Lehmann's bounds on two ¹Σ⁺ levels of He₃H⁵⁺ (line with spacings R, 3R/2 and R, R = 1.25 bohr)

Two electrons move in the continuum around fixed nuclei: He(1), He(2), He(3) and H lie on a line in that order, with spacings R, 3R/2 and R, where R = 1.25. In atomic units Ĥ = h₁ + h₂ + 1/r₁₂, with h = −∇²/2 − 2/r_He(1) − 2/r_He(2) − 2/r_He(3) − 1/r_H. Energies omit the nuclear repulsion, 2/1.25 + 4/1.25 + 4/1.875 + 2/3.125 + 4/3.125 + 2/4.375 ≈ 9.310. The point group is C∞v, of whose rotations about the z axis only multiples of 45° are used to sort the states. In the sector ¹Σ⁺ (totally symmetric), the levels are E₀ ≤ E₁ ≤ …, with each multiplet counted once. Enclose the lowest few together.

Energy bounds are rounded outwards (lower ones and ρ down, upper ones up), and certified gaps are rounded up. The height above E₀ and its percentage come from the printed bounds.

The states of h below −1.64 are counted by the eigenvalues above 1 of its Birman–Schwinger kernel. Expanding that in 1540 Sturmians, with a bound on the rest, shows that eigenvalue number 16 is at most 0.966, so there are only 15: 7×σ + 3×π + δ. Gaussian orbitals |i⟩ approximate those, and 2×π + 3×σ more allow for correlation. Bounds on their residuals prove h ≥ Σ eᵢ|i⟩⟨i| − 1.64(1 − P), where P projects on all 22. These are the main ones used below, with their radius about the centre of charge, their mean inverse distance from each kind of centre (which shows where they sit) and their e:

orbital | √⟨r²⟩ | ⟨1/r_He(1)⟩ | ⟨1/r_He(2)⟩ | ⟨1/r_He(3)⟩ | ⟨1/r_H⟩ | e
1σ | 1.28 | 1.16 | 1.77 | 0.53 | 0.31 | −5.152
2σ | 1.53 | 0.52 | 0.59 | 1.86 | 0.74 | −4.490
3σ | 1.76 | 1.56 | 1.19 | 0.59 | 0.36 | −3.840
4σ | 2.3 | 0.38 | 0.58 | 0.79 | 1.13 | −2.621

Without repulsion a configuration has its bare energy, the sum of its e. A state with an electron outside P is only known to lie above −5.152 − 1.64 = −6.792, a ceiling on every bound from these orbitals. Bazley's projection restores part of the repulsion: by Cauchy–Schwarz, 1/r₁₂ is at least the operator that is (Q r₁₂ Q)⁻¹ on a set Q of configurations and 0 elsewhere, so that replacement lowers every level.

Alone in Q, a configuration is lifted by 1/⟨r₁₂⟩, which is less than its true ⟨1/r₁₂⟩, while the others stay at their bare energies. The lowest few are:

sector | configuration | bare | ⟨r₁₂⟩ | bare + 1/⟨r₁₂⟩ | ⟨1/r₁₂⟩
¹Σ⁺ | (1σ)² | −5.152 − 5.152 = −10.304 | 1.183 | −9.46 | 1.16
¹Σ⁺ | 1σ 2σ | −5.152 − 4.490 = −9.642 | 2.041 | −9.15 | 0.653
¹Σ⁺ | 1σ 3σ | −5.152 − 3.840 = −8.992 | 1.308 | −8.23 | 1.20
¹Σ⁺ | (2σ)² | −4.490 − 4.490 = −8.980 | 1.442 | −8.29 | 1.11
¹Σ⁺ | 2σ 3σ | −4.490 − 3.840 = −8.330 | 2.181 | −7.87 | 0.712
¹Σ⁺ | 1σ 4σ | −5.152 − 2.621 = −7.773 | 2.871 | −7.42 | 0.517
¹Σ⁺ | (3σ)² | −3.840 − 3.840 = −7.680 | 1.688 | −7.09 | 0.943

That projection supplies a ρ ≤ Eₙ. Take the lowest n Ritz functions ψ of K correlated Gaussians, with upper bounds λ and residuals r = (Ĥ − λ)ψ. If their matrix of (Ĥ − x)(Ĥ − ρ) has k negative eigenvalues, then at least k levels lie between x and ρ, so Eₙ₋ₖ > x. That is Lehmann's bound. Even with half its kinetic energy, h is certified to stay above −8.1. So with T the electrons' kinetic energy and any s > 0, Ĥ + c ≥ (T + s)/2 for c = 16.2 + s/2. Dividing the product by Ĥ + c gives a weighted bound, in which (ρ + c)μ takes the place of ‖r‖² when x is near λ, for a certified μ ≥ 2⟨r|(T + s)⁻¹|r⟩. For comparison, "one by one" estimates the gap from applying that to single functions from the top down, each taking as its ρ the better of the result for the level above and Bazley's bound on it.

¹Σ⁺ has 10·11/2 (σ⊗σ) + 5·6/2 (π⊗π) + 1·2/2 (δ⊗δ) = 71 configurations. With Q made from the lowest orbitals:

orbitals | size of Q | E₀ ≥ | E₁ ≥ | E₂ ≥
1 | 1 | −9.642 | −9.459 | −8.992
2 | 3 | −9.466 | −9.094 | −8.992
3 | 6 | −9.438 | −9.080 | −8.259
5 | 7 | −9.433 | −9.079 | −8.258
7 | 16 | −9.421 | −9.057 | −8.241
15 | 35 | −9.417 | −9.049 | −8.229
18 | 47 | −9.404 | −9.037 | −8.223
22 | 71 | −9.396 | −9.030 | −8.209

Take n = 2, ρ = −8.209, s = 5 and c = 18.7. In brackets is each Ritz value's gap to its weighted lower bound, with both rounded outwards:

K | λ₀ | λ₁ | seconds
8 | −9.218 (2.672) | −8.822 (2.096) | 0.4
16 | −9.311 (0.901) | −8.926 (0.998) | 0.9
32 | −9.344 (0.205) | −8.967 (0.337) | 1.8
64 | −9.352 (0.039) | −8.978 (0.072) | 4.9
128 | −9.3544 (0.0048) | −8.9807 (0.0093) | 15
256 | −9.35466 (0.00052) | −8.9809 (0.0012) | 49

At K = 256, the certified gaps compare with the estimates from the matrix's diagonal alone:

level | ‖r‖²/(ρ − λ) | unweighted gap | μ(ρ + c)/(ρ − λ) | weighted gap | one by one
E₀ | 0.366/1.14566 ≈ 0.32 | 0.33 | 5.61×10⁻⁵·10.491/1.14566 ≈ 0.00051 | 0.00052 | 0.0015
E₁ | 0.412/0.7719 ≈ 0.53 | 0.53 | 7.61×10⁻⁵·10.491/0.7719 ≈ 0.0010 | 0.0012 | 0.0010

level | leading configurations (uncertified) | best enclosure | height above E₀
E₀ | (1σ)² 70%, 1σ 2σ 24% | [−9.35518, −9.35466] | —
E₁ | 1σ 2σ 69%, (1σ)² 25% | [−8.9821, −8.9809] | [0.37256, 0.37428] (±0.23%)